A one-dimensional cluster A₂B₂C with contact forces

The real line holds two bosons A of mass 1, two bosons B of mass 1 and one particle C of mass 3. H = Σpᵢ²/2mᵢ + Σgᵢⱼδ(xᵢ − xⱼ) over ten pairs (ħ = 1), where g(AA) = 1, g(AB) = −1, g(AC) = −4, g(BB) = −3 and g(BC) = −1. Is A₂B₂C stable, and where is the bottom E of its spectrum?

Decimal bounds, including those on the margin of stability, are rounded outwards (lower ones down, upper ones up). Percentages come from the printed bounds.

A pair of reduced mass μ has the cusp exp(−κ|x|), with κ = −μg: κ(AA) = −1 × 1/2 = −1/2, κ(AB) = 1 × 1/2 = 1/2, κ(AC) = 4 × 3/4 = 3, κ(BB) = 3 × 1/2 = 3/2 and κ(BC) = 1 × 3/4 = 3/4. So AB is bound at −½ × 1/2 × 1 = −1/4, AC is bound at −½ × 3 × 4 = −6, B₂ is bound at −½ × 3/2 × 3 = −9/4 and BC is bound at −½ × 3/4 × 1 = −3/8.

Hall–Post: the internal kinetic energy is the sum of the pairs' relative ones with weights (mᵢ + mⱼ)/7, and each weight divides that pair's energy. Dropping the AA repulsion leaves E ≥ −4 × (1/4)/(2/7) − 2 × 6/(4/7) − (9/4)/(2/7) − 2 × (3/8)/(4/7) = −539/16 = −33.6875.

Barta: E is at least the least Hψ/ψ of any positive ψ. The product ψ of the ten cusps cancels every δ, and decays in each gap at the rate a = Σκ of the pairs spanning it. With vᵢ = −∂ᵢ ln ψ/mᵢ, the 16 orderings up to reflection have
ordering | a | v | Hψ/ψ = −Σ½mv² | probability
AABBC | 7/2, 8, 37/4, 15/2 | −7/2, −9/2, −5/4, 7/4, 5/2 | −447/16 | 0.0166
AABCB | 7/2, 8, 37/4, 13/4 | −7/2, −9/2, −5/4, 2, 13/4 | −453/16 | 0.0382
AACBB | 7/2, 8, 7/2, 13/4 | −7/2, −9/2, 3/2, 1/4, 13/4 | −399/16 | 0.1009
ABABC | 7/2, 23/4, 37/4, 15/2 | −7/2, −9/4, −7/2, 7/4, 5/2 | −411/16 | 0.0230
ABACB | 7/2, 23/4, 37/4, 13/4 | −7/2, −9/4, −7/2, 2, 13/4 | −417/16 | 0.0531
ABBAC | 7/2, 23/4, 5, 15/2 | −7/2, −9/4, 3/4, −5/2, 5/2 | −343/16 | 0.0426
ABBCA | 7/2, 23/4, 5, 7/2 | −7/2, −9/4, 3/4, 1/2, 7/2 | −247/16 | 0.0913
ABCAB | 7/2, 23/4, 23/4, 13/4 | −7/2, −9/4, 0, 5/2, 13/4 | −273/16 | 0.0855
ABCBA | 7/2, 23/4, 23/4, 7/2 | −7/2, −9/4, 0, 9/4, 7/2 | −277/16 | 0.0397
ACABB | 7/2, 5, 7/2, 13/4 | −7/2, −1/2, 3/2, 1/4, 13/4 | −207/16 | 0.1615
ACBAB | 7/2, 5, 23/4, 13/4 | −7/2, −1/2, −3/4, 5/2, 13/4 | −243/16 | 0.0983
BAABC | 13/4, 23/4, 37/4, 15/2 | −13/4, −5/2, −7/2, 7/4, 5/2 | −407/16 | 0.0248
BAACB | 13/4, 23/4, 37/4, 13/4 | −13/4, −5/2, −7/2, 2, 13/4 | −413/16 | 0.0572
BABAC | 13/4, 23/4, 5, 15/2 | −13/4, −5/2, 3/4, −5/2, 5/2 | −339/16 | 0.0459
BACAB | 13/4, 23/4, 23/4, 13/4 | −13/4, −5/2, 0, 5/2, 13/4 | −269/16 | 0.0460
BBAAC | 13/4, 7/2, 5, 15/2 | −13/4, −1/4, −3/2, −5/2, 5/2 | −303/16 | 0.0754
The least value, in AABCB, proves E ≥ −453/16 = −28.3125. The probabilities go as 1/Πa, halved for ABCBA and BACAB with no separate mirror image, and averaging with their unrounded values gives E ≤ −19.3687.

The v need not be a gradient. Squaring ∂ᵢ + mᵢvᵢ proves E ≥ −max Σ½mv² whenever the separation speeds of two neighbours, before and after their exchange, add up to at least −2g: −2 for AA, 2 for AB, 8 for AC, 6 for BB and 2 for BC. The optimum rounds to this, with v reversed and negated in mirror images.
ordering | v | Σ½mv²
AABBC | −2.76, −3.76, −1.43, 1.57, 2.13 | 19.93785
AABCB | −2.82, −3.82, −1.02, 1.55, 2.99 | 19.8664
AACBB | −2.97, −3.97, 1.02, 0.45, 3.45 | 19.904
ABABC | −3.16, −2.34, −2.67, 1.47, 2.23 | 19.83485
ABACB | −3.24, −2.01, −2.81, 1.71, 2.95 | 19.9543
ABBAC | −3.47, −2.59, 0.41, −1.73, 2.45 | 19.95875
ABBCA | −3.79, −2.46, 0.54, 0.48, 4.3 | 19.94425
ABCAB | −3.79, −1.96, −0.26, 3.22, 3.33 | 19.9329
ABCBA | −3.95, −2.06, 0, 2.06, 3.95 | 19.8461
ACABB | −4.15, −0.9, 2.11, 0.87, 3.87 | 19.9192
ACBAB | −4.17, −0.65, −0.35, 2.89, 3.56 | 19.9023
BAABC | −3.15, −1.97, −2.97, 1.2, 2.29 | 19.8983
BAACB | −2.89, −2.12, −3.12, 1.81, 2.72 | 19.9038
BABAC | −3.43, −2.31, 0.2, −1.97, 2.51 | 19.9611
BACAB | −3.24, −3.07, 0, 3.07, 3.24 | 19.9225
BBAAC | −3.67, −0.67, −1.18, −2.18, 2.57 | 19.93865
In ACABB, for instance, AC has 3.25 + 4.75 = 8 with CAABB, CA has 3.01 + 4.99 = 8 with AACBB, AB has −1.24 + 3.24 = 2 with ACBAB and BB has 2 × 3 = 6. Hence E ≥ −19.9611.

For an upper bound, let the rate in a gap depend freely on the two groups that it separates: a = 3.7 for A–AB₂C, 3.3 for B–A₂BC, 7.5 for C–A₂B₂, 7.6 for A₂–B₂C, 6 for AB–ABC, 5.7 for AC–AB₂, 4 for B₂–A₂C and 8.8 for BC–A₂B.
ordering | probability, rounded to sum to 1 | v | Σ½mv² | contacts Σga
AABBC | 0.0208 | −3.7, −3.9, −1.2, 1.3, 2.5 | 25.39 | 3.7 − 7.6 − 26.4 − 7.5 = −37.8
AABCB | 0.0473 | −3.7, −3.9, −1.2, 11/6, 3.3 | 25.66 | 3.7 − 7.6 − 8.8 − 3.3 = −16
AACBB | 0.1041 | −3.7, −3.9, 1.2, 0.7, 3.3 | 22.30 | 3.7 − 30.4 − 4 − 9.9 = −40.6
ABABC | 0.0264 | −3.7, −2.3, −2.8, 1.3, 2.5 | 23.63 | −3.7 − 6 − 8.8 − 7.5 = −26
ABACB | 0.0599 | −3.7, −2.3, −2.8, 11/6, 3.3 | 23.90 | −3.7 − 6 − 35.2 − 3.3 = −48.2
ABBAC | 0.0407 | −3.7, −2.3, 0.3, −1.8, 2.5 | 20.53 | −3.7 − 18 − 5.7 − 30 = −57.4
ABBCA | 0.0825 | −3.7, −2.3, 0.3, 2/3, 3.7 | 17.05 | −3.7 − 18 − 5.7 − 14.8 = −42.2
ABCAB | 0.0879 | −3.7, −2.3, 0, 2.7, 3.3 | 18.58 | −3.7 − 6 − 24 − 3.3 = −37
ABCBA | 0.0392 | −3.7, −2.3, 0, 2.3, 3.7 | 18.98 | −3.7 − 6 − 6 − 3.7 = −19.4
ACABB | 0.1387 | −3.7, −2/3, 1.7, 0.7, 3.3 | 14.65 | −14.8 − 22.8 − 4 − 9.9 = −51.5
ACBAB | 0.0925 | −3.7, −2/3, −0.3, 2.7, 3.3 | 16.65 | −14.8 − 5.7 − 6 − 3.3 = −29.8
BAABC | 0.0295 | −3.3, −2.7, −2.8, 1.3, 2.5 | 23.23 | −3.3 + 6 − 8.8 − 7.5 = −13.6
BAACB | 0.0672 | −3.3, −2.7, −2.8, 11/6, 3.3 | 23.50 | −3.3 + 6 − 35.2 − 3.3 = −35.8
BABAC | 0.0456 | −3.3, −2.7, 0.3, −1.8, 2.5 | 20.13 | −3.3 − 6 − 5.7 − 30 = −45
BACAB | 0.0493 | −3.3, −2.7, 0, 2.7, 3.3 | 18.18 | −3.3 − 24 − 24 − 3.3 = −54.6
BBAAC | 0.0684 | −3.3, −0.7, −1.7, −1.8, 2.5 | 18.13 | −9.9 − 4 + 5.7 − 30 = −38.2
The unrounded entries give E ≤ −19.6092, and sums of 3, 8 and 24 such functions, with identical particles told apart and then symmetrized, give −19.6718, −19.7086 and −19.7427 (3.6 s).

Against E ≤ −19.7427, relative gaps are 71% for Hall–Post, 43% for Barta and 0.88% for the unrounded v, whose bound is −19.9172 (50 ms). Dropping the AA repulsion lowers that to −21.524. Uncertified, the optimum's multipliers (and the trial state) give probability 0.112 (0.130) to ACABB, 0.110 (0.106) to AACBB and 0.087 (0.088) to ABCAB, the trial state's three likeliest orderings, while ⟨δ⟩ is 1.45 (1.53) for AA, 1.62 (1.61) for AB, 3.11 (3.09) for AC, 1.99 (1.98) for BB and 1.96 (1.97) for BC.

The same bound on the fragments gives thresholds of at least −13.1980 for B + A₂BC, at least −13.1083 for B₂ + A₂C, at least −12.3345 for A + AB₂C, at least −9.2198 for AC + AB₂, at least −7.5329 for AB + ABC, at least −3.8579 for C + A₂B₂, at least −3.7277 for A₂ + B₂C and at least −0.8195 for BC + A₂B. So A₂B₂C is stable, by at least 6.5447, or about 33% of |E|.